A Landau-level droplet of ten bosons at L = 10 with Gaussian repulsion: bounds from pair numbers

Ten bosons in the plane are restricted to one Landau level, with orbitals of angular momentum 0, 1, 2, … and total angular momentum L = 10, which leaves 42 states. A pair of relative angular momentum m (even) has the energy V_m = (3/4)^m, as for a Gaussian potential in the lowest level. Bound the least interaction energy E.

After allowing for any numerical error, bounds are rounded outwards (lower ones down, upper ones up).

The energy is Σ V_m n_m, where n_m ≥ 0 is the mean number of pairs with that m, so conditions on the n_m bound it from below. The m of the 45 pairs sum to 10/2 times the part of L that isn't in the centre of mass, so Σ m n_m ≤ 10·10/2 = 50, a mean m ≤ 10/9. The optimum, on the convex hull of V_m, is n₀ = 20 and n₂ = 25, with V₀ = 1 and V₂ = 9/16, so E ≥ 20·1 + 25·(9/16) → 34.06.

The guiding-centre structure factor at wave number √x is a mean square. Averaged over directions, that says S(x) = 5 exp(x/2) + Σ n_m L_m(x) ≥ 0, with Laguerre's L_m. That optimum satisfies this at all 19 points tried, so nothing is gained.

From above, the best single configuration, in the orbitals 1¹⁰ (exponents are occupations), has n₀, n₂, …, n₁₀ ≈ 22.50, 22.50, 0, 0, 0, 0 and, from all its unrounded n_m, E ≤ 35.16. Diagonalization gives 20.00, 25.00, 0, 0, 0, 0 and E ≤ 34.07. So the pair bound is already sharp, to within 10⁻⁶ before rounding.

For L = 7 to 12, the best of these methods, rerun at each L, put E in [37.34, 37.35], [36.25, 36.26], [35.15, 35.16], [34.06, 34.07], [32.96, 33.73], [31.95, 32.75]. So it falls strictly on reaching L = 8, 9, 10, 11 and 12, where the lowest state can't be a centre-of-mass excitation.